Ground-state bootstrap of three coupled Kerr oscillators

Bosonic modes a, b and c have, with no cut-off on the number of quanta,
  H = a†²a² + b†²b² + c†²c² − 2(a†b† + ab) − 2(b†c† + bc).
Bound its lowest eigenvalue E₀ on both sides.

Bounds, including derived ones, are rounded outwards (lower ones down, upper ones up). Widths and growth factors come from the printed numbers.

H conserves a†a − b†b + c†c. Means are taken in a ground state, averaged over all phase rotations that fix H, (a, c) → (c, a) and complex conjugation, so they are real. The equations of motion are
  [a, H] = 2a†a² − 2b†
  [b, H] = 2b†b² − 2a† − 2c†
  [c, H] = 2c†c² − 2b†
Stationarity, ⟨[O, H]⟩ = 0, gives
  O = ab: 2⟨a†a²b⟩ + 2⟨b†ab²⟩ − 2⟨a†a⟩ − 2⟨c†a⟩ − 2⟨b†b⟩ − 2 = 0
  O = bc: 2⟨b†b²c⟩ + 2⟨c†bc²⟩ − 2⟨c†a⟩ − 2⟨b†b⟩ − 2⟨c†c⟩ − 2 = 0
No operator lowers the ground energy, so ⟨O†[H, O]⟩ ≥ 0:
  O = a: −2⟨a†²a²⟩ + 2⟨ab⟩ ≥ 0
  O = a†: 2⟨a†²a²⟩ + 4⟨a†a⟩ − 2⟨ab⟩ ≥ 0
  O = b: −2⟨b†²b²⟩ + 2⟨ab⟩ + 2⟨bc⟩ ≥ 0
  O = b†: 2⟨b†²b²⟩ − 2⟨ab⟩ + 4⟨b†b⟩ − 2⟨bc⟩ ≥ 0
  O = a†a: 2⟨ab⟩ ≥ 0
  O = a†b: 2⟨a†²b†a²b⟩ − 2⟨a†b†²ab²⟩ + 2⟨a†a²b⟩ + 4⟨a†b†ab⟩ + 2⟨a†abc⟩ − 2⟨b†ab²⟩ − 2⟨b†²b²⟩ + 4⟨ab⟩ + 2⟨bc⟩ ≥ 0

By themselves, squares O†O with O above degree 2 add nothing, since their leading terms can't cancel. They count in the rows that impose both ⟨O†O⟩ ≥ 0 and ⟨O†[H, O]⟩ ≥ 0. The table has the least and greatest ⟨H⟩ that the constraints allow, for all O up to a degree, from exactly checked semidefinite duals. The width between them is relative to 3.13, the best upper bound's gain over the best coherent state, whose energy is about −5.657.

constraints | free moments | lower | upper | width | seconds
squares only | 17 | −8.857 | none | — | 0.09
both, degree 2 | 32 | −8.857 | −4.43 | 1.4 | 0.2
both, degree 3 | 76 | −8.815 | −8.36 | 0.15 | 0.8
both, degree 4 | 147 | −8.7897 | −8.65 | 0.045 | 6

A trial state with 18 oscillator states a mode gives E₀ ≤ −8.7879. With constraints left out at degree 4, each bound's distance from the opposite end of the best interval, [−8.7897, −8.7879], grows by the factor in brackets:

restriction | lower | upper
O above degree 2 only annihilates | −8.854 (×37) | −6.41 (×17)
O above degree 2 has at most one creation operator | −8.7950 (×3.9) | −8.46 (×2.4)
no O above degree 2 mixes modes | −8.847 (×33) | −5.29 (×25)
⟨O†[H, O]⟩ ≥ 0 only to degree 3, stationarity kept | −8.7898 (×1.1) | −8.65 (×1.0)
⟨O†O⟩ only to degree 3 | −8.7942 (×3.5) | −8.59 (×1.4)

With ⟨H⟩ at most the trial state's energy, the constraints bound other means, beside uncertified values.

mean of | certified at degree 4 | an optimum with squares only
a†a | [1.456, 1.474] | 1.45
b†b | [1.947, 1.960] | 1.97
a†²a² | [1.348, 1.381] | 1.32
a†b† + ab | [3.6122, 3.6198] | 3.61
a†b†ab | [3.396, 3.413] | 3.40

The best coherent state, rounded to a = 1.1, b = 1.3 and c = 1.1, gives E₀ ≤ −5.655. On the Fock states |1, 1, 1⟩, |1, 2, 2⟩, |2, 2, 1⟩, |2, 3, 2⟩, |3, 3, 1⟩,
  H = [0, −4, −4, 0, 0; −4, 4, 0, −2√6, 0; −4, 0, 4, −2√6, −6; 0, −2√6, −2√6, 10, 0; 0, 0, −6, 0, 12],
and the vector (1, 0.64, 0.8, 0.45, 0.27) gives E₀ ≤ −5.7. The ratio ⟨a†²a²⟩/⟨a†a⟩² is in [0.620, 0.652], so the number distribution is narrower than Poisson's. The covariance of a†a and b†b is positive, in [0.506, 0.579].